Replacing the long-range repulsion in a 12-dot piece of the triangular lattice by a short-range lower bound

The dots, with one orbital each, lie on a triangular grid:

 1   2   3   4   5   6
   7   8   9      10  11
    12

The 19 nearest-neighbour bonds are 1–2–3–4–5–6, 7–8–9, 10–11, 1–7, 2–7, 2–8, 3–8, 3–9, 4–9, 5–10, 6–10, 6–11, 7–12 and 8–12. The Hamiltonian is H = −t Σ hᵢⱼ + U Σ nᵢ↑nᵢ↓ + Σ Vᵢⱼnᵢnⱼ, where hᵢⱼ = Σσ (c†ᵢσ cⱼσ + h.c.) hops along a bond. Here t = 1 and U = 8, so energies are in units of t. The last sum has each pair of dots once. At r spacings apart, Vᵢⱼ is 2/r rounded to 0.01.

E₀ is the lowest energy of this finite extended Hubbard model with three electrons. How much of the repulsion can a short-range model keep, while staying below it as an operator?

Bounds are rounded outwards (lower ones down, upper ones up), and the uniform repulsion W is rounded down. Errors come from the printed numbers.

Up to one-body terms the repulsion is ½Σᵢⱼ Vᵢⱼnᵢnⱼ, with Vᵢᵢ = U. Some of its rows are:
dot 1: 8.00, 2.00, 1.00, 0.67, 0.50, 0.40, 2.00, 1.15, 0.76, 0.44, 0.36, 1.00
dot 2: 2.00, 8.00, 2.00, 1.00, 0.67, 0.50, 2.00, 2.00, 1.15, 0.55, 0.44, 1.15
dot 3: 1.00, 2.00, 8.00, 2.00, 1.00, 0.67, 1.15, 2.00, 2.00, 0.76, 0.55, 1.00
dot 4: 0.67, 1.00, 2.00, 8.00, 2.00, 1.00, 0.76, 1.15, 2.00, 1.15, 0.76, 0.76
dot 5: 0.50, 0.67, 1.00, 2.00, 8.00, 2.00, 0.55, 0.76, 1.15, 2.00, 1.15, 0.58
dot 6: 0.40, 0.50, 0.67, 1.00, 2.00, 8.00, 0.44, 0.55, 0.76, 2.00, 2.00, 0.46

Put xᵢ = nᵢ − ρᵢ, with ρ = (0.17, 0.32, 0.3, 0.13, 0.17, 0.32, 0.34, 0.37, 0.21, 0.29, 0.22, 0.16) rounded from the density of H's numerical ground state, so that Σxᵢ = 0; all eigenvalues below are on such neutral vectors. If V − W is positive semidefinite on them, dropping ½x·(V − W)x can only lower the energy. This is Onsager's argument, and it leaves the repulsion W and a one-body potential. The simpler model's ground state, tried in the full H, also gives an upper bound. A uniform on-site W can be as large as V's least eigenvalue, 5.225, whose charge pattern is (0.08, 0.06, −0.35, 0.52, −0.45, 0.22, −0.20, 0.40, −0.26, 0.20, −0.17, −0.05). With W = 5.22, the dropped term's mean in H's numerical ground state is spread over V's eigenvectors as follows.

eigenvalue v | ⟨x²⟩ along it | ½(v − 5.22)⟨x²⟩
5.225 | 0.2239 | 0.001
5.357 | 0.2726 | 0.019
5.513 | 0.2752 | 0.040
5.664 | 0.2393 | 0.053
5.958 | 0.2750 | 0.101
6.034 | 0.2317 | 0.094
6.307 | 0.2188 | 0.119
6.973 | 0.1915 | 0.168
7.570 | 0.1780 | 0.209
8.943 | 0.1290 | 0.240
12.168 | 0.0252 | 0.088

A small semidefinite program then chooses, for each of three ranges, a W that is positive semidefinite on neutral vectors and makes that mean nearly least, and V − W ⪰ 0 is checked exactly after rounding. The longest-ranged W is not shown. The table has each entry where some W isn't 0.

dot or pair | V | W on-site | W up to one bond
1 | 8.00 | 5.88 | 6.85
2 | 8.00 | 5.08 | 6.68
3 | 8.00 | 5.53 | 6.64
4 | 8.00 | 4.94 | 6.47
5 | 8.00 | 4.56 | 5.92
6 | 8.00 | 5.92 | 6.90
7 | 8.00 | 5.31 | 6.68
8 | 8.00 | 5.06 | 6.46
9 | 8.00 | 5.44 | 6.33
10 | 8.00 | 5.91 | 6.58
11 | 8.00 | 5.37 | 7.43
12 | 8.00 | 6.09 | 6.78
1–2 | 2.00 | 0 | 0.88
1–7 | 2.00 | 0 | 0.83
2–3 | 2.00 | 0 | 0.75
2–7 | 2.00 | 0 | 0.76
2–8 | 2.00 | 0 | 0.61
3–4 | 2.00 | 0 | 0.80
3–8 | 2.00 | 0 | 0.65
3–9 | 2.00 | 0 | 0.78
4–5 | 2.00 | 0 | 0.54
4–9 | 2.00 | 0 | 0.70
5–6 | 2.00 | 0 | 0.52
5–10 | 2.00 | 0 | 0.34
6–10 | 2.00 | 0 | 0.81
6–11 | 2.00 | 0 | 1.22
7–8 | 2.00 | 0 | 0.69
7–12 | 2.00 | 0 | 0.85
8–9 | 2.00 | 0 | 0.64
8–12 | 2.00 | 0 | 0.76
10–11 | 2.00 | 0 | 1.09

Each interacting model's energy is certified by Cholesky factorization in every spin sector, in about 0.06 s. The best determinant found gives −5.987, which is 0.407 above the last row's upper bound. Errors are measured from that bound, as shares of this correlation energy.

W | largest eigenvalue of V − W | dropped term's mean in H's state | Σ⟨nᵢ↑nᵢ↓⟩ in the simpler model | E₀ ≥ | E₀ ≤ | lower bound's error
none (Hartree) | 12.17 | 7.031 | 0.17 | −13.969 | −5.027 | 1861%
uniform on-site | 6.95 | 1.132 | 0.05 | −7.590 | −6.303 | 294%
on-site | 6.73 | 0.901 | 0.05 | −7.378 | −6.267 | 242%
up to one bond | 3.40 | 0.188 | 0.04 | −6.590 | −6.385 | 48%
up to two bonds | 0.91 | 0.076 | 0.04 | −6.471 | −6.393 | 19%
all of V | 0.00 | 0.000 | 0.04 | −6.395 | −6.394 | –

Cutting V off in the fluctuations x, while keeping the one-body potential, isn't safe. Taking U alone or U and the bonds' Vᵢⱼ as W leaves least eigenvalues of −2.78 and −3.06 in V − W, and gives energies of about −4.419 and −6.162, both above E₀.